A lower bound worked in full for AsCl₂ with As–Cl1 at 4.3 Å, (3e, 3o)

The model geometry is C2v, with these bond lengths in Å: each As–Cl 2.17. Angle: Cl1–As–Cl2 101°. From there As–Cl1 is set to 4.3 Å, the pieces moving rigidly. H is the Coulomb Hamiltonian of 3 electrons in the 3 natural orbitals of a ²A″ CASSCF/cc-pVDZ solution, with 32 inner orbitals (24 a′, 8 a″) kept full.

Orbitals (Cs labels; main atomic weights):
1 (a′): σ(As–Cl1); Cl1 3p 52%, As 4p 46%
2 (a″): As 4pπ
3 (a′): σ*(As–Cl1); As 4p 49%, Cl1 3p 48%

With E_pq = Σ_σ a†_pσ a_qσ, and leaving out the constant energy of the nuclei and inner orbitals, H = Σ h_pq E_pq + ½ Σ (pq|rs)(E_pq E_rs − δ_qr E_ps). The integrals below, rounded to whole millihartrees (mEh), define this finite model, whose lower bounds say nothing about the continuum. Those not related to them by permutation symmetry are zero.
h₁₁ = −830, h₂₂ = −811, h₃₃ = −812, h₁₃ = −1
(11|11) = 297, (22|22) = 386, (33|33) = 298, (11|22) = 227, (11|33) = 297, (22|33) = 237
(12|12) = 10, (13|13) = 166, (23|23) = 12
(11|13) = 44, (12|23) = −11, (13|22) = −110, (13|33) = 34

Enclose its lowest doublet energy E by a trial state and a certificate short enough to check.

Energy bounds are rounded outwards (lower ones down, upper ones up), and floors on eigenvalues and the certificate's constant are rounded down. Gaps come from the printed energies.

The determinant Φ with occupations |210⟩ has E₀ = 2h₁₁ + h₂₂ + (11|11) + 2(11|22) − (12|12) = −1730. These orthogonal functions have its spin:
E₃₁²Φ/2, with coupling to Φ (13|13) = 166, lies −2h₁₁ + 2h₃₃ − (11|11) + (33|33) − 2(11|22) + 2(22|33) + (12|12) − (23|23) = 55 above it
E₃₂E₂₁Φ, with squared norm 2 and coupling to Φ h₁₃ + (11|13) + (12|23) + (13|22) = −78
On Φ and these, H − E₀ has the lower triangle [0; 166, 55; −78, −55, −76]. The coefficients 1, −0.79, 0.16 give E ≤ −1730 − 240.9561/1.6753 ≤ −1873.82. Full CI, which is numerically exact, gives E ≤ −1881.282, so the correlation energy E₀ − E is 151.282 mEh.

On 3 electrons, H is a sum over pairs of K = (h + h′)/2 + v, where h and h′ act on the pair's two electrons and v is their repulsion. A doublet has on average 1.5 singlet and 1.5 triplet pairs. Each costs at least K's lowest eigenvalue for its spin (the D condition). The normalized pair 11 has 2×(−830)/2 + 297 = −533.0, and 12 has (−830 − 811)/2 + 227 ± 10. Here are K's blocks, as rounded lower triangles, each with a floor on its eigenvalues that was proved by exact elimination.
Singlet 11, 13, 22, 33: [−533.0; 61.5, −358.0; 10.0, −15.6, −425.0; 166.0, 47.4, 12.0, −514.0] ≥ −690.3
Singlet 12, 23: [−583.5; −121.5, −562.5] ≥ −695.0
Triplet 12, 23: [−603.5; 99.5, −586.5] ≥ −694.9
Triplet 13: −690.0
So E ≥ −1.5×695.0 − 1.5×694.9 ≥ −2084.9, a gap of 135% of the correlation energy.

Holes give the Q condition. The full shell has the Fock elements F₁₁ = −830 + 297 + 2×227 − 10 + 2×297 − 166 = 339, F₂₂ = −811 + 386 + 2×227 − 10 + 2×237 − 12 = 481, F₃₃ = −812 + 298 + 2×297 − 166 + 2×237 − 12 = 376 and F₁₃ = −132, and the energy tr(h + F) = −1257. Its 3 holes have −F for h and the same repulsion, and form 1.5 singlet and 1.5 triplet pairs.
Singlet 11, 13, 22, 33: [−42.0; 155.6, 105.5; 10.0, −15.6, −95.0; 166.0, 141.4, 12.0, −78.0] ≥ −227.1
Singlet 12, 23: [−173.0; −55.0, −179.5] ≥ −231.4
Triplet 12, 23: [−193.0; 33.0, −203.5] ≥ −231.7
Triplet 13: −226.5
So E ≥ −1257 − 1.5×231.4 − 1.5×231.7 ≥ −1951.7, a gap of 47%.

Subtracting squares first does better. Let γ_pq = ⟨E_pq⟩ and Γ_pq,rs = Σ_στ ⟨a†_pσ a†_qτ a_sτ a_rσ⟩ = Γ_qp,sr = Γ_rs,pq in a real state, so that ⟨H⟩ = Σ h_pq γ_pq + ½ Σ (pr|qs) Γ_pq,rs. ‖B‖² is ⟨B†B⟩ summed over any spin components, and P†_pq = a†_p↑a†_q↓ + a†_q↑a†_p↓ (one term if p = q).
s₁ = ‖P†₁₁ + 0.93P†₁₃ + 0.85P†₃₃‖² = 3.4523 − 1.8649γ₁₁ − 1.5874γ₃₃ − 3.441γ₁₃ + 0.5Γ₁₁,₁₁ + 0.8649Γ₁₃,₁₃ + 0.8649Γ₁₃,₃₁ + 0.36125Γ₃₃,₃₃ + 1.86Γ₁₁,₁₃ + 0.85Γ₁₁,₃₃ + 1.581Γ₁₃,₃₃
s₂ = ‖P†₂₂‖² = 1 − γ₂₂ + 0.5Γ₂₂,₂₂
s₃ = ‖P†₁₃ − 0.54P†₁₁ − 0.46P†₃₃‖² = 2.5032 − 1.2916γ₁₁ − 1.2116γ₃₃ + 2γ₁₃ + 0.1458Γ₁₁,₁₁ + Γ₁₃,₁₃ + Γ₁₃,₃₁ + 0.1058Γ₃₃,₃₃ − 1.08Γ₁₁,₁₃ + 0.2484Γ₁₁,₃₃ − 0.92Γ₁₃,₃₃

In ⟨H⟩ − 120.3s₁ − 24.4s₂ − 7.9s₃, these coefficients change:
constant: −3.4523×120.3 − 24.4 − 2.5032×7.9 ≥ −459.49
γ₁₁: −830 + 1.8649×120.3 + 1.2916×7.9 ≈ −595.45
γ₂₂: −811 + 24.4 = −786.6
γ₃₃: −812 + 1.5874×120.3 + 1.2116×7.9 ≈ −611.46
γ₁₃: −2 + 3.441×120.3 − 2×7.9 ≈ 396.15
Γ₁₁,₁₁: 148.5 − 0.5×120.3 − 0.1458×7.9 ≈ 87.2
Γ₁₃,₁₃: 297 − 0.8649×120.3 − 7.9 ≈ 185.05
Γ₁₃,₃₁: 166 − 0.8649×120.3 − 7.9 ≈ 54.05
Γ₂₂,₂₂: 193 − 0.5×24.4 = 180.8
Γ₃₃,₃₃: 149 − 0.36125×120.3 − 0.1058×7.9 ≈ 104.71
Γ₁₁,₁₃: 88 − 1.86×120.3 + 1.08×7.9 ≈ −127.23
Γ₁₁,₃₃: 166 − 0.85×120.3 − 0.2484×7.9 ≈ 61.78
Γ₁₃,₃₃: 68 − 1.581×120.3 + 0.92×7.9 ≈ −114.93
Sharing each, unrounded, among its equal moments gives new integrals, and a new K.
Singlet 11, 13, 22, 33: [−421.05; 50.10, −364.35; 10.00, −15.56, −425.00; 61.78, 58.80, 12.00, −402.05] ≥ −474.07
Singlet 12, 23: [−454.02; −21.96, −450.03] ≥ −474.09
Triplet 12, 23: [−474.02; −0.04, −474.03] ≥ −474.07
Triplet 13: at least −472.46
So E ≥ −459.49 − 1.5×474.09 − 1.5×474.07 = −1881.73, a gap of 0.30%, and with the short trial state −1881.73 ≤ E ≤ −1873.82.

What each square buys, with the weights optimized afresh each time:
square | E ≥ with those up to it | E ≥ with all but it
s₁ | −1885.7 | −2080.1
s₂ | −1882.3 | −1885.7
s₃ | −1881.7 | −1882.3

A semidefinite program over all squares of aa, a†a† and a†a (DQG) certifies −1881.622 (a gap of 0.22%, in 0.01 s). Adding T1 and T2′, the sums of two squares of cubic operators whose three-electron terms cancel, gives −1881.283 (exact but for rounding).